Casimir bounds for a Heisenberg magnet on a graph of twelve sites and 16 bonds

Site i has spin sᵢ and spin vector Sᵢ (ħ = 1). Enclose the lowest eigenvalue E₀ of
  (a) H = 3S₁·S₂ + 5S₂·S₃ + 3S₂·S₄ + 3S₂·S₅ + 2S₃·S₆ + 5S₄·S₆ + 3S₄·S₇ + 2S₅·S₆ + 5S₅·S₈ + 3S₆·S₉ + 3S₇·S₁₀ + 3S₇·S₁₁ + 5S₈·S₁₁ + 2S₈·S₁₂ + 3S₁₀·S₁₁ + 5S₁₁·S₁₂, with spin 3/2 on sites 1, 3, 9, 10, 11 and 12; 1 on sites 2 and 6; 2 on sites 4, 5, 7 and 8
  (b) H = S₁·S₂ + S₂·S₃ + S₂·S₄ + S₂·S₅ + S₃·S₆ + S₄·S₆ + S₄·S₇ + S₅·S₆ + S₅·S₈ + S₆·S₉ + S₇·S₁₀ + S₇·S₁₁ + S₈·S₁₁ + S₈·S₁₂ + S₁₀·S₁₁ + S₁₁·S₁₂, with spin 1 on sites 1, 2, 3, 6, 7, 8, 9, 10, 11 and 12; 1/2 on sites 4 and 5

Bounds are rounded outwards (lower ones down, upper ones up). Percentages come from the rounded numbers as printed.

(a) Giving each term its own lowest eigenvalue, E₀ ≥ −208. Larger blocks can do better, and the addition of angular momenta solves some of them.

If the spins of two groups of sites add up to p ≥ q, the scalar product of their spin vectors is at least −q(p + 1). Allowing stars (a site with some of its neighbours), write H as the sum of the left sides in
  2S₂·S₃ ≥ −2·1·(5/2) = −5
  2S₄·S₆ ≥ −2·1·3 = −6
  3S₅·S₈ ≥ −3·2·3 = −18
  2S₁₁·S₁₂ ≥ −2·(3/2)·(5/2) = −15/2
  3S₂·(S₁ + S₃ + S₄ + S₅) ≥ −3·1·8 = −24
  S₆·(S₄ + S₉) ≥ −1·(9/2) = −9/2
  2S₆·(S₃ + S₄ + S₅ + S₉) ≥ −2·1·8 = −16
  3S₇·(S₄ + S₁₀) ≥ −3·2·(9/2) = −27
  2S₈·(S₅ + S₁₁ + S₁₂) ≥ −2·2·6 = −24
  3S₁₁·(S₇ + S₈ + S₁₀ + S₁₂) ≥ −3·(3/2)·8 = −36
The shared terms add up: 2 + 3 = 5 for S₂·S₃, S₁₁·S₁₂, S₈·S₁₁; 2 + 1 + 2 = 5 for S₄·S₆; 3 + 2 = 5 for S₅·S₈; 1 + 2 = 3 for S₆·S₉. So E₀ ≥ −168.

Over all pairs of a group with total spin S, Σ Sᵢ·Sⱼ = [S(S+1) − Σ sᵢ(sᵢ+1)]/2. Allowing fully connected groups, write H as the sum of the left sides in
  2S₂·S₃ ≥ −5
  S₄·S₇ ≥ −2·3 = −6
  2S₅·S₈ ≥ −2·2·3 = −12
  3S₁₁·S₁₂ ≥ −3·(3/2)·(5/2) = −45/4
  3S₂·(S₁ + S₃ + S₄ + S₅) ≥ −24
  2S₄·(S₆ + S₇) ≥ −2·2·4 = −16
  S₆·(S₄ + S₉) ≥ −9/2
  2S₆·(S₃ + S₄ + S₅ + S₉) ≥ −16
  3S₈·(S₅ + S₁₁) ≥ −27
  3[S₇·S₁₀ + S₇·S₁₁ + S₁₀·S₁₁] ≥ 3(0 − 6 − 2·(15/4))/2 = −81/4
  2[S₈·S₁₁ + S₈·S₁₂ + S₁₁·S₁₂] ≥ 2(0 − 6 − 2·(15/4))/2 = −27/2
Here 2 + 3 = 5 for S₂·S₃, S₅·S₈; 1 + 2 = 3 for S₄·S₇, S₆·S₉; 3 + 2 = 5 for S₁₁·S₁₂, S₈·S₁₁; 2 + 1 + 2 = 5 for S₄·S₆. So E₀ ≥ −311/2 = −155.5. Allowing bipartite blocks (two groups with every bond between them) gains nothing.

For an upper bound, take the state with
  S₁ + S₃ (spin 3) and S₂ coupled to spin 2 up, with scalar product −4 and ⟨S₁ᶻ⟩ = ⟨S₃ᶻ⟩ = 4/3, ⟨S₂ᶻ⟩ = −2/3
  S₄ + S₉ + S₁₀ (spin 5) and S₆ + S₇ (spin 3) coupled to spin 2 up, with scalar product −18 and ⟨S₄ᶻ⟩ = 8/5, ⟨S₆ᶻ⟩ = −2/3, ⟨S₇ᶻ⟩ = −4/3, ⟨S₉ᶻ⟩ = ⟨S₁₀ᶻ⟩ = 6/5
  S₈ + S₁₂ (spin 7/2) and S₅ + S₁₁ (spin 7/2) coupled to spin 0, with scalar product −63/4
In a group of sites at its largest spin p, Sᵢ acts as sᵢ/p times the group's spin, and an inner bond gives sᵢsⱼ. The moments follow from a rule: if spins p and q are coupled to total spin S with Sᶻ = S, the first has the mean z component [S(S+1) + p(p+1) − q(q+1)]/(2S + 2). A bond between separate factors of the state gives ⟨Sᵢᶻ⟩⟨Sⱼᶻ⟩. This gives ⟨H⟩ = 3·(−2) + 5·(−2) + 3·(−2/3)·(8/5) + 2·(4/3)·(−2/3) + 5·(−12/5) + 3·(−24/5) + 5·(−36/7) + 3·(−9/5) + 3·(−18/5) + 5·(−27/7) + 2·3 + 5·(−81/28) ≤ −117.0420.

Hence −155.5 ≤ E₀ ≤ −117.0420, a gap of 33% of the trial energy's depth below the spectrum's mean (at 0).

(b) Term by term, E₀ ≥ −26.

Allowing stars, write H as the sum of the left sides in
  S₂·(S₁ + S₃ + S₄ + S₅) ≥ −1·4 = −4
  S₆·(S₃ + S₄ + S₅ + S₉) ≥ −4
  S₇·(S₄ + S₁₀) ≥ −1·(5/2) = −5/2
  S₈·(S₅ + S₁₂) ≥ −5/2
  S₁₁·(S₇ + S₈ + S₁₀ + S₁₂) ≥ −1·5 = −5
So E₀ ≥ −18.

Allowing fully connected groups, write H as the sum of the left sides in
  S₄·S₇ ≥ −(1/2)·2 = −1
  S₅·S₈ ≥ −1
  S₂·(S₁ + S₃ + S₄ + S₅) ≥ −4
  S₆·(S₃ + S₄ + S₅ + S₉) ≥ −4
  S₇·S₁₀ + S₇·S₁₁ + S₁₀·S₁₁ ≥ (0 − 3·2)/2 = −3
  S₈·S₁₁ + S₈·S₁₂ + S₁₁·S₁₂ ≥ −3
So E₀ ≥ −16. Allowing bipartite blocks gains nothing.

For an upper bound, take the state with
  S₁ + S₃ + S₄ + S₅ + S₉ (spin 4) and S₂ + S₆ + S₇ (spin 3) coupled to spin 1 up, with scalar product −15 and ⟨S₁ᶻ⟩ = ⟨S₃ᶻ⟩ = ⟨S₉ᶻ⟩ = 5/8, ⟨S₂ᶻ⟩ = ⟨S₆ᶻ⟩ = ⟨S₇ᶻ⟩ = −1/2, ⟨S₄ᶻ⟩ = ⟨S₅ᶻ⟩ = 5/16
  the singlets S₁₀·S₁₁ = S₈·S₁₂ = −2
This gives ⟨H⟩ = −5/4 − 5/4 − 5/8 − 5/8 − 5/4 − 5/8 − 5/8 − 5/8 − 5/4 − 2 − 2 = −97/8 = −12.125.

Hence −16 ≤ E₀ ≤ −12.125, a gap of 32% of the trial energy's depth below the spectrum's mean (at 0).